Bounding an observable with 2-RDM conditions: the out-of-plane π and unpaired electrons of the radical [CH]=C=C=NC with its C1–C2 bond stretched to 1.70 Å

The radical C₄H₄N (SMILES [CH]=C=C=NC, with its heavy atoms numbered from the left), with its C1–C2 bond stretched from 1.23 to 1.70 Å. Its heavy atoms lie in the xy plane. Bond lengths in Å: C3–N 1.22. We keep 5 electrons in 5 atom-centred combinations of ROHF/6-31G orbitals of the doublet, and freeze the other 30. They are 1 = pz(C3), 2 = pz(N), 3 = pz(C1), 4 = pz(C2), 5 = p(C1).

H = Σ h_pq E_pq + ½ Σ (pq|rs)(E_pq E_rs − δ_qr E_ps), where E_pq = a_p†a_q + b_p†b_q, and a and b annihilate up and down electrons. Our bounds are for this finite model, defined by these rounded integrals, with h_pq = h_qp, (pq|rs) = (qp|rs) = (rs|pq) and all others zero. All energies are in millihartree.
h11 = −1425, h22 = −1372, h33 = −1408, h44 = −1414, h55 = −1439, h12 = −172, h13 = 10, h14 = −140, h23 = −7, h24 = 19, h34 = −59
(11|11) = 643, (11|22) = 364, (11|33) = 170, (11|44) = 330, (11|55) = 188, (22|22) = 738, (22|33) = 126, (22|44) = 202, (22|55) = 140, (33|33) = 581, (33|44) = 284, (33|55) = 501, (44|44) = 613, (44|55) = 278, (55|55) = 551
(12|12) = 6, (14|14) = 4, (15|15) = 1, (24|24) = 1, (25|25) = 1, (34|34) = 4, (35|35) = 33, (45|45) = 1
(11|12) = −8, (11|13) = 3, (11|14) = −7, (11|23) = 1, (11|24) = 1, (11|34) = −7, (22|12) = −15, (22|13) = −2, (22|14) = −7, (22|23) = 7, (22|24) = 8, (22|34) = −2, (33|12) = −2, (33|13) = 3, (33|14) = −4, (33|23) = 5, (33|34) = −14, (44|12) = −7, (44|13) = 1, (44|14) = −6, (44|23) = −1, (44|24) = 8, (44|34) = −15, (55|12) = −2, (55|13) = 3, (55|14) = −4, (55|23) = 4, (55|24) = 1, (55|34) = −13
(12|24) = −1, (14|24) = −1, (24|34) = −1, (35|45) = −2

We want two-sided bounds on A = E32², twice the amplitude for moving a pair from pz(N) to pz(C1), in the lowest doublet. Which conditions matter for it? The variational 2-RDM (two-electron reduced density matrix) lower bound, or bootstrap, is a semidefinite program. Its unknowns are the one- and two-body moments (expectation values), and it minimizes ⟨H⟩ under conditions that the true state meets. The moments that it finds, the minimizer, need not be those of any state. They can be taken real, and averaged over spin rotations and the changes of orbitals' signs that leave H unchanged. For an open shell, averaging over rotations makes the program smaller but the bound weaker. We start with the sum rules ⟨N⟩ = 5, ⟨E_pq N⟩ = 5⟨E_pq⟩ and ⟨S²⟩ = ¾, and with ⟨O†O⟩ ≥ 0 for every O that removes two electrons (the P condition), adds two (Q) or moves one (G). To bound A, we minimize ⟨A⟩ or ⟨−A⟩ instead, with the ceiling ⟨H⟩ ≤ −4912.86, which is just above the energy of the trial state. At each step we try further conditions, going on to larger ones, up to a limit, if none gains much. We shortlist them by their results, and from that list keep the cheapest that narrows the range at least half as much as the best. Tables also give the gain in the energy bound.

For orbital 1, say, α1 = a1†a1, β1 = b1†b1, α1′ = 1 − α1, n1 = E11, m1 = 2 − n1, q1 = n1 − 1, S1 is its spin, and s1 projects on single occupation. A configuration lists the number of electrons in each orbital. We compare with a trial state, here the lowest doublet eigenvector, at −4912.869. Its main configurations, with their weights rounded down, are 11111 49.7%, 02111 15.1%, 20111 6.6%, 21101 5.7%, 11021 4.8%, 11201 4.4%. Numbers are computed in floating point unless they are called proved. Proved bounds are rounded outwards. Unproved energies and gains can be off by 1 in their last digit, as we round them so that they add up. Working uses the printed numbers, an expectation value given without working uses the unrounded moments, and a 0 may be a small number rounded.

The trial state has ⟨A⟩ = 0.0126. Adding λA to H, made Hermitian, would change its energy by λ⟨A⟩ − ½χλ² to second order, with χ = 0.078 per hartree. So actual states with a small extra energy g can shift ⟨A⟩ by about √(2χg). P, Q and G bound the energy by −4920.228, which is g = 7.368 below the ceiling, and that suggests a range of ±0.0339. Diagonalizing H + λA for all λ shows that actual doublet states within that g shift it by −0.0320 and +0.0420 at most.

Step 1. The range is −0.0333 to 0.0611, a width of 0.0944. We always look at the end that is further from the trial state's value. Here that is the upper end, the minimizer of ⟨−A⟩. We show a few of the moments, rounded, in units of 10⁻⁴. We mostly pick ones that differ a lot from the trial state's, or that A or a test below depends on.
moment | meaning | trial state | minimizer
q3 | excess electrons in pz(C1) | −204 | −593
S1·S4 | spin correlation of pz(C3) and pz(C2) | −1384 | −1589
S4·S5 | spin correlation of pz(C2) and p(C1) | −1529 | −1138
E32 | an electron from pz(N) to pz(C1) | −2605 | −3413
E41 | an electron from pz(C3) to pz(C2) | 4390 | 4598
E32² | a pair from pz(N) to pz(C1) | 126 | 611
E31n3 | an electron from pz(C3) to pz(C1), times electrons in pz(C1) | 446 | 216
Against the trial state, the minimizer changes the terms of H that move no electrons by +9.14. Among the others, it saves most on moving an electron from pz(C3) to pz(C2) (−6.71), then an electron from pz(C1) to pz(C2) (−4.01).

In the first two steps we search separately for broken equations ⟨[H, E_pq]⟩ = 0, and may reserve a numbered test for one of them, even if other kinds of test promise more. To find the other numbered tests, we scan thousands of simple inequalities at the minimizer, and pick a few that it breaks, favouring short ones with a large estimated gain.

(1) An eigenstate's energy doesn't change to first order when pz(C3) is rotated into pz(C1), so ⟨[H, E31]⟩ = 0. We write out the commutator's largest terms, with the moments as plain numbers, and add the others last.
⟨[H, E31]⟩ = ⟨162 E43 + 204 E32 − 95 E41 − 427 E31 − 238 E31q2 + 473 E31m1 + 411 E31n3 + …⟩ = 162(0.6686) + 204(−0.3413) − 95(0.4598) − 427(0.0737) − 238(0.1102) + 473(0.0192) + 411(0.0216) + 16.83 ≈ −27.9, which is impossible.

Erdahl's T2 condition is ⟨O†O + OO†⟩ ≥ 0 for any sum O of products of a creator followed by two annihilators. The three-body terms cancel.
(2) This tests the amplitude for moving an electron from pz(C3) to pz(C1) with the T2 operators u = a5†a3a4, v = a5†a1a4 and w = b5†b3a4, writing (u,v) for ⟨u†v + vu†⟩.
(u,u) = ⟨α3α4α5′ + α3′α4′α5⟩ = ⟨¼ + ¼ q3q4 − ¼ q3q5 − ¼ q4q5 + ⅓ S3·S4 − ⅓ S3·S5 − ⅓ S4·S5⟩ = 436
(v,v) = ⟨α1α4α5′ + α1′α4′α5⟩ = ⟨¼ + ¼ q1q4 − ¼ q1q5 − ¼ q4q5 + ⅓ S1·S4 − ⅓ S1·S5 − ⅓ S4·S5⟩ = 1960
(w,w) = ⟨β3α4β5′ + β3′α4′β5⟩ = ⟨¼ + ¼ q3q4 − ¼ q3q5 − ¼ q4q5 − ⅓ S3·S4 − ⅓ S3·S5 + ⅓ S4·S5⟩ = 2798
(u,v) = ⟨a3†a1α4 − a3†a1α5⟩ = ⟨⅙ E31q4 − ⅙ E31q5 − ⅙ E41E34 + ⅙ E51E35⟩ = −732
(u,w) = ⟨a3†b5†b3a5⟩ = ⟨−⅔ S3·S5⟩ = −1088
(v,w) = ⟨a5†b3†b5a1⟩ = ⟨⅙ E31 + ⅙ E31q5 + ⅓ E51E35⟩ = 143
For O = 3u + v + w, (O,O) = 9(436) + 1960 + 2798 + 6(−732) + 6(−1088) + 2(143) = −1952, which is impossible. The trial state gives 1103.

(3) An odd number of electrons in pz(C3), pz(N) and pz(C2) leaves a net spin. With Y = q1 + q2 + q4 and T = S1 + S2 + S4, Y + 2Tz is odd, so its square is at least 1, and averaging over rotations gives 3Y² + 4T² ≥ 3.
⟨Y²⟩ = ⟨3 − s1 − s2 − s4 + 2 q1q2 + 2 q1q4 + 2 q2q4⟩ = 30000 − 6471 − 6704 − 7486 + 2(−2588) + 2(−1081) + 2(−28) = 1945
⟨T²⟩ = ⟨¾ s1 + ¾ s2 + ¾ s4 + 2 S1·S2 + 2 S1·S4 + 2 S2·S4⟩ = ¾(6471) + ¾(6704) + ¾(7486) + 2(−4021) + 2(−1589) + 2(703) ≈ 5682
⟨3Y² + 4T² − 3⟩ = 3(1945) + 4(5682) − 30000 = −1437, which is impossible. The trial state gives 31.

T1 is like T2, but for products of three annihilators. Three sets in braces give the orbitals for each of O's three factors. Doublet or quartet limits O to that spin. We can ask that a few orbitals have a positive reduced density matrix, with only the electron numbers and spins that the other orbitals can complete. Its higher moments are new unknowns, shared with any other condition on those orbitals. The Brillouin conditions are ⟨[H, E_pq]⟩ = 0, which holds in any eigenstate.
A condition's cost is its number of Lagrange multipliers: one for an equation or inequality, and r(r + 1)/2 for each spin block with r rows, which makes 1000 for P, Q and G.
To search for good orbitals for a type of condition, we estimate the gains of many choices for the end that we look at, solve with up to three of the most promising, and list the best for that end. Other candidates may just take the orbitals of a numbered test. In all we solve with 13 conditions, and list 9.
condition | cost | energy gain | least ⟨A⟩ | greatest ⟨A⟩ | width
(1) alone | 1 | 0.000 | −0.0302 | 0.0543 | 0.0845
(3) alone | 1 | 0.820 | −0.0274 | 0.0575 | 0.0849
(2) alone | 1 | 0.866 | −0.0333 | 0.0572 | 0.0905
(2) with any coefficients | 6 | 1.020 | −0.0332 | 0.0572 | 0.0904
(3) for every choice of orbitals | 10 | 0.820 | −0.0274 | 0.0575 | 0.0849
Brillouin conditions | 10 | 0.000 | −0.0291 | 0.0534 | 0.0825
doublet T1 on {5}{1,3}{4,5} | 21 | 1.184 | −0.0299 | 0.0544 | 0.0843
density matrix of {1,2,4} | 103 | 2.482 | −0.0184 | 0.0499 | 0.0683
T1 on {2,3}{2,4}{1,4,5} | 218 | 3.761 | −0.0157 | 0.0434 | 0.0591
The Brillouin conditions close 0% of the energy gap, and 13% of the range. We keep the density matrix of {1,2,4}.

Step 2. We look at the upper end, the minimizer of ⟨−A⟩.
moment | meaning | trial state | minimizer
S4·S5 | spin correlation of pz(C2) and p(C1) | −1529 | −1000
E41 | an electron from pz(C3) to pz(C2) | 4390 | 4569
E32² | a pair from pz(N) to pz(C1) | 126 | 499
E42m2 | an electron from pz(N) to pz(C2), times holes in pz(N) | −443 | −301
E41E32 | electrons from pz(C3) to pz(C2) and from pz(N) to pz(C1) | −883 | −1714

(4) An eigenstate's energy doesn't change to first order when pz(C2) is rotated into pz(N), so ⟨[H, E24]⟩ = 0.
⟨[H, E24]⟩ = ⟨159 E21 − 197 E41 + 96 E32 − 409 E42n4 − 534 E42m2 − 158 E42q3 + 314 E42 + …⟩ = 159(0.8067) − 197(0.4569) + 96(−0.3194) − 409(0.0469) − 534(−0.0301) − 158(0.0712) + 314(−0.0345) + (−0.71) ≈ −18.31, which is impossible.

(5) This tests the amplitude for moving two electrons from pz(C3) and pz(N) to pz(C1) and pz(C2) with the T1 operators u = a3a4b5, v = a1a2b5 and w = b3a4a5.
(u,u) = ⟨α3α4β5 + α3′α4′β5′⟩ = ⟨¼ + ¼ q3q4 + ¼ q3q5 + ¼ q4q5 + ⅓ S3·S4 − ⅓ S3·S5 − ⅓ S4·S5⟩ = 326
(v,v) = ⟨α1α2β5 + α1′α2′β5′⟩ = ⟨¼ + ¼ q1q2 + ¼ q1q5 + ¼ q2q5 + ⅓ S1·S2 − ⅓ S1·S5 − ⅓ S2·S5⟩ = 764
(w,w) = ⟨β3α4α5 + β3′α4′α5′⟩ = ⟨¼ + ¼ q3q4 + ¼ q3q5 + ¼ q4q5 − ⅓ S3·S4 − ⅓ S3·S5 + ⅓ S4·S5⟩ = 2814
(u,v) = ⟨a3†a4†a2a1⟩ = ⟨⅙ E31E42 − ⅙ E41E32⟩ = 361
(u,w) = ⟨−a3†b5†b3a5⟩ = ⟨⅔ S3·S5⟩ = 1079
(v,w) = 0
For O = 2u − v − w, (O,O) = 4(326) + 764 + 2814 − 4(361) − 4(1079) + 2(0) = −878, which is impossible. The trial state gives 917.

A triangle inequality says that the probabilities of an occupation pattern on three spin orbitals and of its opposite have a nonnegative sum.
We solve with 14 conditions, and list 9.
condition | cost | energy gain | least ⟨A⟩ | greatest ⟨A⟩ | width
(4) alone | 1 | 0.000 | −0.0171 | 0.0458 | 0.0629
(5) alone | 1 | 0.601 | −0.0176 | 0.0455 | 0.0631
(5) with any coefficients | 6 | 0.884 | −0.0156 | 0.0438 | 0.0594
Brillouin conditions | 10 | 0.079 | −0.0139 | 0.0451 | 0.0590
T2 on {1,3,4}†{5}{3,4} | 99 | 1.193 | −0.0143 | 0.0454 | 0.0597
density matrix of {3,4,5} | 103 | 1.552 | −0.0123 | 0.0410 | 0.0533
all triangle inequalities | 240 | 0.008 | −0.0183 | 0.0496 | 0.0679
doublet T1 on {2,5}{2,4,5}{1,2,3,5} | 253 | 2.601 | −0.0066 | 0.0364 | 0.0430
T1 on {3,4}{1,4,5}{2,4,5} | 345 | 2.606 | −0.0076 | 0.0341 | 0.0417
We keep the density matrix of {3,4,5}.

Step 3. We look at the upper end, the minimizer of ⟨−A⟩.
moment | meaning | trial state | minimizer
s3 | pz(C1) singly occupied | 8371 | 8096
S2·S5 | spin correlation of pz(N) and p(C1) | −773 | −623
E41 | an electron from pz(C3) to pz(C2) | 4390 | 4611
E32² | a pair from pz(N) to pz(C1) | 126 | 410
E41E34 | electrons from pz(C3) to pz(C2) and from pz(C2) to pz(C1) | 2295 | 2865

(6) This tests the amplitude for moving an electron from pz(C3) to pz(C1) with the T1 operators u = a1a2a4 and v = a2a3a4.
(u,u) = ⟨α1α2α4 + α1′α2′α4′⟩ = ⟨¼ + ¼ q1q2 + ¼ q1q4 + ¼ q2q4 + ⅓ S1·S2 + ⅓ S1·S4 + ⅓ S2·S4⟩ = 0
(v,v) = ⟨α2α3α4 + α2′α3′α4′⟩ = ⟨¼ + ¼ q2q3 + ¼ q2q4 + ¼ q3q4 + ⅓ S2·S3 + ⅓ S2·S4 + ⅓ S3·S4⟩ = 127
(u,v) = ⟨a3†a1 − a3†a1α2 − a3†a1α4⟩ = ⟨⅙ E31 − ⅙ E31q2 − ⅙ E31q4 + ⅙ E21E32 + ⅙ E41E34⟩ = 46
For O = 4u − v, (O,O) = 16(0) + 127 − 8(46) = −241, which is impossible. The trial state gives 110.

T2′ extends T2 by letting each of its two squares add its own single annihilators, on any of the same orbitals, to O. Braces limit O to some orbitals.
We solve with 17 conditions, and list 10. From a long list like this one we also drop some at random, but never the best of all for that end.
condition | cost | energy gain | least ⟨A⟩ | greatest ⟨A⟩ | width
(6) with any coefficients | 3 | 0.117 | −0.0119 | 0.0402 | 0.0521
Brillouin conditions | 10 | 0.042 | −0.0093 | 0.0364 | 0.0457
T1 on {1,2,3,4} | 220 | 0.585 | −0.0070 | 0.0360 | 0.0430
all triangle inequalities | 240 | 0.000 | −0.0123 | 0.0410 | 0.0533
quartet T2 on {1,2,3,4} | 300 | 0.321 | −0.0101 | 0.0392 | 0.0493
density matrices of {1,2,3}, {1,3,4} and {2,3,4} | 309 | 0.364 | −0.0087 | 0.0367 | 0.0454
T2′ on {2,4,5}†{3}{1,3,4,5} | 541 | 0.649 | −0.0108 | 0.0364 | 0.0472
all of T1 | 875 | 2.537 | 0.0032 | 0.0265 | 0.0233
T2′ on {1,2,4,5}†{1,3}{4,5} | 1039 | 1.163 | −0.0079 | 0.0347 | 0.0426
T2 on {2,4,5}†{1,3}{1,2,4,5} | 1266 | 1.249 | −0.0078 | 0.0360 | 0.0438
We keep all of T1.

For comparison, we add whole conditions to P, Q and G in place of ours.
condition | cost | energy gap | width | width with the Brillouin conditions too
all of T1 | 875 | 0.971 | 0.0261 | 0.0209
all of T2′ | 10455 | 0.086 | 0.0078 | 0.0061

For the member of the multiplet with Sz = S, which S₊ annihilates, instead of the average over rotations, P, Q and G alone would cost 2795 and leave an energy gap of 2.743.

For the conditions that we kept, the Lagrange multipliers write A and −A as constants plus terms with nonnegative expectation values (sum-of-squares certificates, too long to print). Rounding them and the trial state, checking in exact arithmetic and rounding the result outwards proves 0.0031 ≤ ⟨A⟩ ≤ 0.0265.